Proving Temple's hypothesis for ¹Ag, ³B₂u and ¹B₂u in Li₂H₂⁶⁺ (60° rhombus, R = 2 bohr)

Two electrons move in the continuum around fixed nuclei: H(1), Li(1), H(2) and Li(2) go round a rhombus of side R, whose angle at H(1) is 60°, where R = 2. In atomic units Ĥ = h₁ + h₂ + 1/r₁₂, with h = −∇²/2 − 1/r_H(1) − 3/r_Li(1) − 1/r_H(2) − 3/r_Li(2). Energies omit the nuclear repulsion, 4·3/2 + 9/2 + 1/3.464 ≈ 10.789. The point group is D2h, with H(1) at (1.73, 0, 0), Li(1) at (0, 1.00, 0), H(2) at (−1.73, 0, 0) and Li(2) at (0, −1.00, 0). In each of the sectors ¹Ag (totally symmetric), ³B₂u (transforming like y) and ¹B₂u, the levels are E₀ ≤ E₁ ≤ …, with each multiplet counted once. How much repulsion must a bound on E₁ keep for Temple's inequality to bound E₀?

Bounds are rounded outwards (lower ones and ρ down, upper ones up). Gaps and widths come from the printed numbers, and the gaps are rounded up.

For a normalized ψ of K symmetrized correlated Gaussians, λ = ⟨Ĥ⟩ is an upper bound and r = (Ĥ − λ)ψ is the residual. If λ < ρ ≤ E₁, then (Ĥ − E₀)(Ĥ − ρ) ≥ 0, which gives Temple's E₀ ≥ λ − ‖r‖²/(ρ − λ). Even with half its kinetic energy, h is certified to stay above −13.9. So with T the electrons' kinetic energy and any s > 0, Ĥ + c ≥ (T + s)/2 for c = 27.8 + s/2. Dividing the product by Ĥ + c discounts the residual's short wavelengths, and gives the weighted bound E₀ ≥ λ − μ(ρ + c)/(ρ − λ) for a certified μ ≥ 2⟨r|(T + s)⁻¹|r⟩. Both norms are rounded up far enough to cover the rounding of λ.

The states of h below −2.36 are counted by the eigenvalues above 1 of its Birman–Schwinger kernel. Expanding that in 1540 Sturmians, with a bound on the rest, shows that eigenvalue number 13 is at most 0.974, so there are only 12: 4×ag + 2×b₂u + 2×b₃u + b₁u + b₁g + b₃g + b₂g. Gaussian orbitals |i⟩ approximate those, and 2×b₂u + 3×ag + b₁u + b₃u + b₁g + b₃g more, marked °, allow for correlation. Bounds on their residuals prove h ≥ Σ eᵢ|i⟩⟨i| − 2.36(1 − P), where P projects on all 21. These are the main ones used below, with their radius about the centre of charge, their mean inverse distance from each kind of centre (which shows where they sit) and their e:

orbital | √⟨r²⟩ | ⟨1/r_H(1)⟩ | ⟨1/r_Li(1)⟩ | e
1ag | 1.09 | 0.51 | 1.69 | −7.132
1b₂u | 1.14 | 0.50 | 1.80 | −6.918
2ag | 1.33 | 0.66 | 0.92 | −4.012
3ag | 1.9 | 0.62 | 0.63 | −3.247
2b₂u | 2.3 | 0.41 | 0.65 | −2.841
3b₂u° | 1.3 | 0.52 | 1.16 | −2.104
5ag° | 1.7 | 0.48 | 1.29 | −2.029
4b₂u° | 2.0 | 0.44 | 1.37 | −1.081

Without repulsion a configuration has its bare energy, the sum of its e. A state with an electron outside P is only known to lie above −7.132 − 2.36 = −9.492, a ceiling on every bound from these orbitals. Bazley's projection restores part of the repulsion: by Cauchy–Schwarz, 1/r₁₂ is at least the operator that is (Q r₁₂ Q)⁻¹ on a set Q of configurations and 0 elsewhere, so that replacement lowers every level. A bound is set either by an eigenvalue of the matrix inside Q or by something left outside. Q starts from the lowest two configurations. Each later step adds the lowest one outside if that holds the bound down, and otherwise the one that gains most at that step. The first few give a certificate: with their bare energies D on a diagonal and a rounded matrix M ≥ Q r₁₂ Q, completing squares in D + M⁻¹ − x leaves as many negative ones as there are eigenvalues below x. That is done with the exact M⁻¹ and shown rounded, without terms under 0.0005, and rounding M and x can leave it a little below the table's row for the same configurations. The conclusions use each table's last row, and not these short certificates. Each table also shows how far below λ the two bounds on E₀ fall with that ρ, rounded up.

¹Ag has 7·8/2 (ag⊗ag) + 4·5/2 (b₂u⊗b₂u) + 3·4/2 (b₃u⊗b₃u) + 2·3/2 (b₁u⊗b₁u) + 2·3/2 (b₁g⊗b₁g) + 2·3/2 (b₃g⊗b₃g) + 1·2/2 (b₂g⊗b₂g) = 54 configurations. With K = 128 (42 s), λ = −13.5622303, ‖r‖² = 0.457, s = 5, c = 30.3 and μ = 3.70×10⁻⁶.

added to Q | its bare energy | ρ set by | ρ | ρ − λ | Temple gap | weighted gap
nothing |  | (1b₂u)² | −13.836 | −0.2737697 | no bound | no bound
(1ag)² | −7.132 − 7.132 = −14.264 | Q's matrix | −13.525 | 0.0372303 | 12.3 | 0.0016672
(1b₂u)² | −6.918 − 6.918 = −13.836 | Q's matrix | −12.644 | 0.9182303 | 0.498 | 0.0000712
1ag 2ag | −7.132 − 4.012 = −11.144 | Q's matrix | −12.611 | 0.9512303 | 0.481 | 0.0000689
1b₂u 2b₂u | −6.918 − 2.841 = −9.759 | Q's matrix | −12.595 | 0.9672303 | 0.473 | 0.0000678
1b₂u 4b₂u° | −6.918 − 1.081 = −7.999 | Q's matrix | −12.575 | 0.9872303 | 0.463 | 0.0000665
1ag 5ag° | −7.132 − 2.029 = −9.161 | Q's matrix | −12.551 | 1.0112303 | 0.452 | 0.0000650
all 54 |  | Q's matrix | −12.458 | 1.1042303 | 0.414 | 0.0000598

In this order it takes one configuration to lift ρ above λ. For the first three, with x = −12.614:

rows of M | rows of M⁻¹, to four decimals | diagonal of D + M⁻¹ − x
1.354  −0.638  0.039 | 0.9476  0.4474  0.0623 | −0.7024
−0.638  1.393  −0.300 | 0.4474  0.9601  0.1732 | −0.2619
0.039  −0.300  1.562 | 0.0623  0.1732  0.6719 | 2.1419

The quadratic form is about 2.142(v₃ + 0.029v₁ + 0.081v₂)² − 0.704(v₁ − 0.628v₂)² + 0.0020v₂². Outside Q nothing is below 1ag 3ag at −10.379, so E₁ ≥ −12.614, against the table's −12.611.

³B₂u has 7·4 (ag⊗b₂u) + 3·2 (b₃u⊗b₁g) + 2·2 (b₁u⊗b₃g) = 38 configurations. With K = 128 (47 s), λ = −13.52320606, ‖r‖² = 0.402, s = 5, c = 30.3 and μ = 1.45×10⁻⁶.

added to Q | its bare energy | ρ set by | ρ | ρ − λ | Temple gap | weighted gap
nothing |  | 1b₂u 2ag | −10.930 | 2.59320606 | 0.156 | 0.00001084
1ag 1b₂u | −7.132 − 6.918 = −14.050 | 1b₂u 2ag | −10.930 | 2.59320606 | 0.156 | 0.00001084
1b₂u 2ag | −6.918 − 4.012 = −10.930 | Q's matrix | −10.331 | 3.19220606 | 0.126 | 0.00000908
1ag 3b₂u° | −7.132 − 2.104 = −9.236 | Q's matrix | −10.317 | 3.20620606 | 0.126 | 0.00000904
1b₂u 5ag° | −6.918 − 2.029 = −8.947 | Q's matrix | −10.308 | 3.21520606 | 0.126 | 0.00000902
2ag 3b₂u° | −4.012 − 2.104 = −6.116 | Q's matrix | −10.300 | 3.22320606 | 0.125 | 0.00000900
2ag 2b₂u | −4.012 − 2.841 = −6.853 | Q's matrix | −10.298 | 3.22520606 | 0.125 | 0.00000900
all 38 |  | Q's matrix | −10.283 | 3.24020606 | 0.125 | 0.00000896

Dropping the repulsion already gives ρ > λ. For the first three, with x = −10.318:

rows of M | rows of M⁻¹, to four decimals | diagonal of D + M⁻¹ − x
2.013  −0.230  0.162 | 0.5070  0.0609  −0.0410 | −3.2250
−0.230  1.699  −0.320 | 0.0609  0.6201  0.1235 | 0.0081
0.162  −0.320  1.527 | −0.0410  0.1235  0.6851 | 1.7671

The quadratic form is about −3.225(v₁ − 0.019v₂ + 0.013v₃)² + 1.768(v₃ + 0.069v₂)² + 0.0007v₂². Outside Q nothing is below 1b₂u 3ag at −10.165, so E₁ ≥ −10.318, against the table's −10.317.

¹B₂u has 7·4 (ag⊗b₂u) + 3·2 (b₃u⊗b₁g) + 2·2 (b₁u⊗b₃g) = 38 configurations. With K = 128 (47 s), λ = −12.3461062, ‖r‖² = 0.489, s = 5, c = 30.3 and μ = 6.63×10⁻⁶.

added to Q | its bare energy | ρ set by | ρ | ρ − λ | Temple gap | weighted gap
nothing |  | 1b₂u 2ag | −10.930 | 1.4161062 | 0.346 | 0.0000907
1ag 1b₂u | −7.132 − 6.918 = −14.050 | 1b₂u 2ag | −10.930 | 1.4161062 | 0.346 | 0.0000907
1b₂u 2ag | −6.918 − 4.012 = −10.930 | Q's matrix | −10.249 | 2.0971062 | 0.234 | 0.0000634
1ag 3b₂u° | −7.132 − 2.104 = −9.236 | Q's matrix | −10.219 | 2.1271062 | 0.230 | 0.0000626
1b₂u 5ag° | −6.918 − 2.029 = −8.947 | Q's matrix | −10.197 | 2.1491062 | 0.228 | 0.0000621
2ag 2b₂u | −4.012 − 2.841 = −6.853 | Q's matrix | −10.193 | 2.1531062 | 0.228 | 0.0000620
2ag 4b₂u° | −4.012 − 1.081 = −5.093 | Q's matrix | −10.190 | 2.1561062 | 0.227 | 0.0000619
all 38 |  | Q's matrix | −10.169 | 2.1771062 | 0.225 | 0.0000614

Dropping the repulsion already gives ρ > λ. For the first three, with x = −10.22:

rows of M | rows of M⁻¹, to four decimals | diagonal of D + M⁻¹ − x
0.737  −0.195  −0.017 | 1.4097  0.1941  0.0669 | −2.4203
−0.195  1.548  −0.382 | 0.1941  0.7171  0.1890 | 0.0071
−0.017  −0.382  1.467 | 0.0669  0.1890  0.7316 | 1.7156

The quadratic form is about −2.420(v₁ − 0.080v₂ − 0.028v₃)² + 1.717(v₃ + 0.113v₂)² + 0.0007v₂². Outside Q nothing is below 1b₂u 3ag at −10.165, so E₁ ≥ −10.22, against the table's −10.219.

Below, E₀ is enclosed by λ and the smallest gap. Separate Ritz calculations bound E₁ from above. The width of E₀'s enclosure is given relative to the ionization energy (the ion's ground energy, from a separate trial function, less this level's upper bound: −7.130 + 13.562 = 6.432 for ¹Ag, −7.130 + 13.523 = 6.393 for ³B₂u, −7.130 + 12.346 = 5.216 for ¹B₂u).

sector | leading configurations of E₀ → E₁ (uncertified) | E₀ | width | E₁ | E₁ − E₀
¹Ag | (1ag)² (67%) → (1b₂u)² (65%) | [−13.5622901, −13.5622303] | 0.00093% | [−12.458, −12.300] | [1.104, 1.263]
³B₂u | 1ag 1b₂u (over 99%) → 1b₂u 2ag (97%) | [−13.52321502, −13.52320606] | 0.00014% | [−10.283, −10.260] | [3.240, 3.264]
¹B₂u | 1ag 1b₂u (96%) → 1b₂u 2ag (89%) | [−12.3461676, −12.3461062] | 0.0012% | [−10.169, −10.097] | [2.177, 2.250]

The second Ritz value of ψ's Gaussians, −10.232 in ³B₂u and −10.078 in ¹B₂u, is above E₁ and would be a false ρ. The lowest triplet is ³B₂u, as the same methods give ³B₃u ≥ −10.568, ³Ag ≥ −10.482, ³B₁g ≥ −10.354 and at least −10.174 in every other sector.